Is there a gap in a four-state chain with the moves 02 ↔ 03, 11 ↔ 32, 12 ↔ 30 and 21 ↔ 31?

Each site of an infinite chain has the states |0⟩, |1⟩, |2⟩, |3⟩, and H = Σhᵢ, where hᵢ acts on 2 consecutive sites as P₁ + 3P₂ + P₃ + 3P₄ + P₅, with orthogonal projectors on
P₁: |02⟩ − |03⟩
P₂: 2|11⟩ − |32⟩
P₃: 2|12⟩ − |30⟩
P₄: |21⟩ − 2|31⟩
P₅: |10⟩
Bound Δ, the infimum of the positive spectrum over all finite defects and domain walls between zero-energy states.

All bounds are rounded outwards (lower ones down, upper ones up).

Up to period 3, the repeating patterns on which no term acts are 0, 2 and 3.

Upper bounds. H maps a finite defect in such patterns only to other shapes and positions of it, and any positive level among these is at least Δ. A search of hundreds of defects for low levels gave these examples:
- …000 21 333… and …000 31 333… form a closed class, which stays in place. On it 10H = [[11,−17], [−17,29]]. Here the lowest level is (20 − √370)/10 ≤ 0.07647.
- …000 23 000…, …000 33 000…, …000 212 000… and …000 312 000… form a closed class, which stays in place. On it 10H = [[7,−5,−4,0], [−5,7,0,−4], [−4,0,19,−17], [0,−4,−17,37]]. Here the lowest level is at most 0.02078, a root of 50x³ − 300x² + 295x − 6.
- …000 11223 000… belongs to a closed class of 16 shapes, which stays in place. Here the lowest level is at most 0.008083.

On 3 sites, h₁+h₂ splits the strings on which it acts into connected classes. Those with the lowest nonzero levels are:
021 031: [[11,−17], [−17,29]]/10, characteristic polynomial 10x² − 40x + 3, eigenvalues (20 − √370)/10, (20 + √370)/10
110 320: [[17,−6], [−6,3]]/5, characteristic polynomial 5x² − 20x + 3, eigenvalues (10 − √85)/5, (10 + √85)/5
111 132 321 331: [[24,−6,−6,0], [−6,3,0,0], [−6,0,6,−6], [0,0,−6,12]]/5, characteristic polynomial x(x − 3)(25x² − 150x + 72), eigenvalues 0, (15 − 3√17)/5, 3, (15 + 3√17)/5
112 130 322: [[16,−2,−6], [−2,1,0], [−6,0,3]]/5, characteristic polynomial x(25x² − 100x + 27), eigenvalues 0, (10 − √73)/5, (10 + √73)/5
122 123 302 303: [[8,0,−4,0], [0,8,0,−4], [−4,0,7,−5], [0,−4,−5,7]]/10, characteristic polynomial x(x − 1)(5x² − 10x + 4), eigenvalues 0, (5 − √5)/5, 1, (5 + √5)/5
211 232 311 332: [[15,−6,−6,0], [−6,3,0,0], [−6,0,24,−6], [0,0,−6,3]]/5, characteristic polynomial x(x − 3)(5x² − 30x + 9), eigenvalues 0, (15 − 6√5)/5, 3, (15 + 6√5)/5
212 230 312 330: [[7,−2,−6,0], [−2,1,0,0], [−6,0,16,−2], [0,0,−2,1]]/5, characteristic polynomial x(x − 1)(5x² − 20x + 3), eigenvalues 0, (10 − √85)/5, 1, (10 + √85)/5

Lower bounds. Let εₘ be the least nonzero level of m consecutive terms with open ends. Terms more than 1 apart commute, so their products are ≥ 0, and ‖h‖ ≤ 3. Squaring the block and adding its translates, as Knabe did, then gives Δ ≥ (mεₘ − 3)/(m − 1), which no length below makes positive. A semidefinite program also looks for a γ for which H² − γH splits into positive m-term pieces and positive distant products, so Δ ≥ γ.
m | largest matrix | εₘ ≥ | in the class of | unknowns in the program | γ | seconds
2 | 4 | 0.0764 | 021 | 5 | fails (≈ −2.0) | 0.03
3 | 8 | 0.0207 | 0212 | 58 | fails (≈ −0.19) | 0.1
4 | 16 | 0.0184 | 12212 | 477 | fails (≈ −0.034) | 0.5
5 | 32 | 0.0115 | 112212 | 3487 | fails (≈ −0.0070) | 13
6 | 64 | 0.00808 | 0112212 | – | not run | 2

So Δ ≤ 0.008083, and none of these lower bounds is positive.